Beyond T2 with three-electron density matrices: 2-azabutadiene (H₂CCHNCH₂) with C3–H4 at 1.3 Å, (6e, 6o)

The model geometry is C1, with these bond lengths in Å: C1–C2 1.33; C2–N 1.37; C3–N 1.25; C1–H1 1.07; C1–H2 1.08; C2–H3 1.08; C3–H4 1.08; C3–H5 1.09. Angles: N–C2–C1 125°, C3–N–C2 124°, H3–C2–C1 122°, H1–C1–C2 122°, H2–C1–C2 121°, H4–C3–N 118°, H5–C3–N 124°. Dihedrals: C3–N–C2–C1 52°, N–C2–C1–H1 172°, H2–C1–C2–N −4°, H4–C3–N–C2 −176°, H5–C3–N–C2 5°, H3–C2–C1–H1 0°. From there C3–H4 is set to 1.3 Å, the pieces moving rigidly. H is the Coulomb Hamiltonian of 6 electrons in the 6 natural orbitals of a singlet CASSCF/6-31G solution, with 12 inner orbitals kept full. This finite model is defined by its integrals in double precision, and its lower bounds say nothing about the continuum.

Orbitals (main atomic weights):
1: σ(C3–H4); H4 1s 46%, C3 2p 39%
2: π(C–C, C–N); C2 2p 31%, N 2p 28%, C1 2p 25%
3: π(C1–C2, C3–N); C3 2p 32%, C1 2p 27%, N 2p 26%
4: π*(C1–C2, C3–N); C3 2p 36%, C1 2p 25%, N 2p 23%
5: π*(C–C, C–N); C2 2p 34%, N 2p 25%, C1 2p 23%
6: σ*(C3–H4); H4 1s 53%, C3 2p 28%

The determinant Φ with occupations |222000⟩ lies at −170.8016 hartree. E is H's lowest singlet eigenvalue, in millihartree (mEh) from there, and −E will be called the correlation energy. How much of the gap that the two-electron conditions leave do the four three-electron conditions close, and which of them matter?

Energy bounds are rounded outwards (lower ones down, upper ones up). The gaps and percentages that follow come from the printed numbers.

⟨H⟩ is linear in the one- and two-electron density matrices (the moments), so its minimum under conditions that every state obeys is a lower bound, here certified in interval arithmetic. The minimizing moments are called the optimum. With annihilators a, occupations n = a†a and their total N, ⟨B†B⟩ ≥ 0 for any linear combination B of monomials aa (D), a†a† (Q) or a†a (G). For aaa (T1) or a†aa (T2), the three-electron terms cancel in ⟨B†B + BB†⟩ ≥ 0. The moments are spin-invariant, and obey the sum rules ⟨X(N − 6)⟩ = ⟨XS_z⟩ = 0 for X = 1 or a†a.

Full CI (175 singlet functions) gives a state Ψ with the leading weights |222000⟩ 0.894, |211110⟩ 0.039, |220200⟩ 0.019, |022002⟩ 0.015, |202200⟩ 0.0093, |220020⟩ 0.0085. Ψ proves E ≤ −90.9668 and is numerically exact, so a lower bound's gap to that is its own slack. With two-electron moments alone:
conditions | E ≥ | gap | gap over −E | seconds
DQG | −94.76 | 3.7932 | 4.2% | 0.1
DQG+T1 | −91.476 | 0.5092 | 0.56% | 0.2
DQG+T1+T2 | −91.0289 | 0.0621 | 0.068% | 1.4

T1 and T2 each ask only that a sum of two squares be positive. With three-electron moments as further unknowns, each square can be held positive alone: ⟨B†B⟩ ≥ 0 for B of type aaa (D3) and a†a†a† (Q3), which add up to T1, and a†aa (E3) and a†a†a (F3), which add up to T2. The sum rules, now also with X = a†a†aa, tie the 20 electron triples to the 15 pairs. The unknowns grow from 372 to 3,067, and the new conditions are matrices of these sizes.
operators | size
D3, Q3, spin 1/2 | 70
D3, Q3, spin 3/2 | 20
E3, F3, spin 1/2 | 216
E3, F3, spin 3/2 | 90

Each line below adds some of them to DQG+T1+T2. An eigenvalue is the least value of a condition's mean square over B with coefficients of norm 1, and the last column has those below −10⁻⁵ of the conditions left out, at the optimum found. That optimum is uncertified. Its three-electron moments do not enter ⟨H⟩ and need not be unique, so one violated inequality can sometimes be mended at no cost, even where the whole condition cannot.
added | E ≥ | gap over −E | share of the DQG+T1+T2 gap closed | seconds | eigenvalues
D3 and Q3 | −91.0285 | 0.068% | 0.6% | 21 | E3 −0.0013, F3 −0.0012
E3 | −90.9703 | 0.0038% | 94% | 23 | Q3 −0.00014, F3 −0.00017
F3 | −90.9702 | 0.0037% | 95% | 24 | D3 −0.00012, E3 −0.00013
E3 and F3 | −90.9677 | 0.00099% | 99% | 27 | –
all four | −90.9677 | 0.00099% | 99% | 38 | –

With D3 and Q3, the optimum violates E3, for example on orbitals 4 [π*(C1–C2, C3–N)], 5 [π*(C–C, C–N)] and 6 [σ*(C3–H4)]. Take B₁ = a†₅↓a₆↑a₄↑ and B₂ = a†₄↓a₆↑a₅↑.
rounded mean of | Ψ | optimum
B₁†B₁ = n₄↑(1−n₅↓)n₆↑ = n₄↑n₆↑ − n₄↑n₅↓n₆↑ | 0.00058 | 0.00036
B₂†B₂ = (1−n₄↓)n₅↑n₆↑ | 0.00029 | 0.00019
B₁†B₂ = −n₆↑a†₄↑a†₄↓a₅↓a₅↑ | −0.00037 | −0.00042
In the last column the cross term's size exceeds the Cauchy–Schwarz limit √(0.00036×0.00019) = 0.00026. For B = B₁ + B₂, ⟨B†B⟩ = 0.00036 + 0.00019 − 2×0.00042 = −0.00029, against 0.00013 in Ψ. T2 lets this pass, because the optimum's ⟨BB†⟩ is about 0.0050, which makes up for it. Imposing this 2×2 block alone gains next to nothing.

The optima can be compared with Ψ. In this selection, n with no arrow counts both spins, and S is an orbital's spin.
rounded mean of | Ψ | all four | DQG+T1+T2 | DQG
n₁ | 1.963 | 1.963 | 1.963 | 1.960
n₂ | 1.921 | 1.921 | 1.921 | 1.919
n₃ | 1.896 | 1.896 | 1.896 | 1.892
n₄ | 0.106 | 0.106 | 0.106 | 0.109
n₅ | 0.078 | 0.078 | 0.078 | 0.080
n₆ | 0.037 | 0.037 | 0.037 | 0.040
a†₄↑a†₄↓a₃↓a₃↑ | −0.138 | −0.138 | −0.138 | −0.155
a†₆↑a†₆↓a₁↓a₁↑ | −0.129 | −0.129 | −0.129 | −0.135
a†₄↑a†₄↓a₂↓a₂↑ | −0.097 | −0.097 | −0.097 | −0.099
S₄·S₅ | −0.029 | −0.029 | −0.029 | −0.018
S₂·S₃ | −0.029 | −0.029 | −0.029 | −0.018

So −90.9677 ≤ E ≤ −90.9668. The three-electron conditions divide the gap by about 0.0621/0.0009 = 69, for 27 times the run time.